Lowest level of a quantum-well structure with 200 meV barriers

In this cross-section the outer rectangles reach to infinity. The inner columns are 6, 8 and 6 nm wide, and the inner rows, from the top, 3 and 6 nm high.

  1   [2]   3    4    5
  6   [7]  [8]   9   10
 11   12  [13] [14]  15
 16   17   18   19   20

Brackets mark the well material, with V = 0 and effective mass m = 0.1. Elsewhere V = 200 meV and m = 0.1. Bound the lowest level E of −∇·c∇ + V in the plane, where c = (38.1/m) meV·nm², and its binding energy below the continuum of the quantum wells. Then bound the probabilities of some well-occupied rectangles.

Bounds, including those on the binding energy and probabilities, are rounded outwards (lower ones down, upper ones up). Gaps, binding energies and the probabilities' ranges come from the printed bounds.

In meV and nm, c = 381.0 throughout. Motion along any one column or row costs at least that line's one-dimensional lowest level ε.

line | well widths | ε ≥
column 1, 6, 11, 16 | no well | 200
column 2, 7, 12, 17 | unbounded | 0
column 3, 8, 13, 18 | 9 nm | 26.8
column 4, 9, 14, 19 | 6 nm | 47.6
column 5, 10, 15, 20 | no well | 200
row 1, 2, 3, 4, 5 | 6 nm | 47.6
row 6, 7, 8, 9, 10 | 14 nm | 13.3
row 11, 12, 13, 14, 15 | 14 nm | 13.3
row 16, 17, 18, 19, 20 | no well | 200

The outermost lines put the continuum's edge between 47.646 and 47.647. With ε as the potential along the other axis, and c throughout, the adiabatic bound is E ≥ 25.6 by columns and 31.9 by rows. Hard walls around a 6 nm strip give E ≤ 381.0×π²/36 ≤ 104.5, too high to show binding.

Hersch's method gives each shared border its own number p, and adds p∫ψ² over that border to the energy on one side and −p∫ψ² on the other, which changes nothing in total. Each rectangle then separates into intervals with these Robin coefficients at their ends (c∂ψ/∂n + pψ = 0), and E is at least the lowest rectangle's level. The table gives each interval's two coefficients and its ground state, with rounded constants and coordinates measured within the rectangle, and adds up the exact levels, each rounded down.

rectangle | x ends: ground state | y ends: ground state | level ≥
1 | (open, −245): exp(0.643x) | (−5, open): exp(−0.0131y) | 200 − 157.6 − 0.1 = 42.3
2 | (245, 165): sin(0.334x + 0.48) | (−15, open): exp(−0.0394y) | 42.5 − 0.6 = 41.9
3 | (−165, 10): cosh(0.434(8−x) + 0.061) | (−180, open): exp(−0.472y) | 200 − 71.8 − 85.1 = 43.1
4 | (−10, 205): sin(0.183(6−x) + 0.33) | (−255, open): exp(−0.669y) | 200 + 12.8 − 170.7 = 42.1
5 | (−205, open): exp(−0.538x) | (−130, open): exp(−0.341y) | 200 − 110.4 − 44.4 = 45.2
6 | (open, −275): exp(0.722x) | (210, 5): sin(0.348y + 0.56) | 200 − 198.5 + 46.2 = 47.7
7 | (275, −50): sin(0.0412x + 0.057) | (150, 15): cos(0.330y − 0.87) | 0.6 + 41.5 = 42.1
8 | (50, 155): sin(0.208(8−x) + 0.47) | (−30, 180): sin(0.258(3−y) + 0.50) | 16.4 + 25.4 = 41.8
9 | (−155, 150): cosh(0.407(6−x) + 2.1) | (−190, 255): sinh(0.491(3−y) + 0.94) | 200 − 63.1 − 91.8 = 45.1
10 | (−150, open): exp(−0.394x) | (−190, 130): cosh(0.508(3−y) + 0.81) | 200 − 59.1 − 98.4 = 42.5
11 | (open, −125): exp(0.328x) | (130, −210): cosh(0.552y + 0.72) | 200 − 41.1 − 115.9 = 43.0
12 | (125, −190): cosh(0.499x + 0.79) | (115, −150): cosh(0.395y + 1.0) | 200 − 95.0 − 59.4 = 45.6
13 | (190, 55): sin(0.218x + 0.41) | (255, 30): sin(0.252y + 0.36) | 18.1 + 24.2 = 42.3
14 | (−55, 270): sinh(0.0624(6−x) + 0.088) | (250, 190): sin(0.343y + 0.48) | −1.5 + 44.8 = 43.3
15 | (−270, open): exp(−0.709x) | (150, 190): sin(0.316(6−y) + 0.57) | 200 − 191.4 + 38.1 = 46.7
16 | (open, −205): exp(0.538x) | (open, −130): exp(0.341y) | 200 − 110.4 − 44.4 = 45.2
17 | (205, −215): cosh(0.564x + 1.9) | (open, −115): exp(0.302y) | 200 − 121.4 − 34.8 = 43.8
18 | (215, 30): sin(0.200x + 0.34) | (open, −255): exp(0.669y) | 200 + 15.3 − 170.7 = 44.6
19 | (−30, 190): sin(0.128(6−x) + 0.25) | (open, −250): exp(0.656y) | 200 + 6.2 − 164.1 = 42.1
20 | (−190, open): exp(−0.499x) | (open, −150): exp(0.394y) | 200 − 94.8 − 59.1 = 46.1

Hence E ≥ 41.8, set by rectangle 8. Subdividing tightens this. Each row below uses the optimal p on its grid for the lower bound, and Rayleigh–Ritz with piecewise biquadratic functions for the upper one. Those end in exponential tails.

parts per inner side | per open side | numbers p | lower | upper | gap/binding | time
1 | 1 | 31 | 42.36 | 49.21 | 305% | 8 ms
2 | 2 | 142 | 44.56 | 45.84 | 57% | 20 ms
4 | 4 | 604 | 45.17 | 45.42 | 11% | 60 ms
8 | 8 | 2488 | 45.339 | 45.403 | 2.9% | 0.3 s
16 | 17 | 10676 | 45.385 | 45.401 | 0.71% | 1.8 s

It binds by 2.245 to 2.262 meV (the table divides by the first), where the adiabatic bound allows 15.8 and the certificate 5.9.

Add a potential ±v where the ground state has probability P. As a trial state it gives E(±v) ≤ E ± vP, so with E ≤ 45.401, Hersch's lower bounds on E(+v) and E(−v) confine P.

place | v | E(+v) ≥ | E(−v) ≥ | proved range of P | best trial state
13 | 2 | 46.269 | 44.341 | 43.4% to 53.0% | 48.6%
8 | 5 | 46.152 | 44.453 | 15.0% to 19.0% | 17.0%
14 | 5 | 45.930 | 44.626 | 10.5% to 15.5% | 13.0%
2 | 1 | 45.434 | 45.216 | 3.3% to 18.5% | 10.6%
the barrier | 5 | 45.681 | 44.986 | 5.6% to 8.3% | 7.0%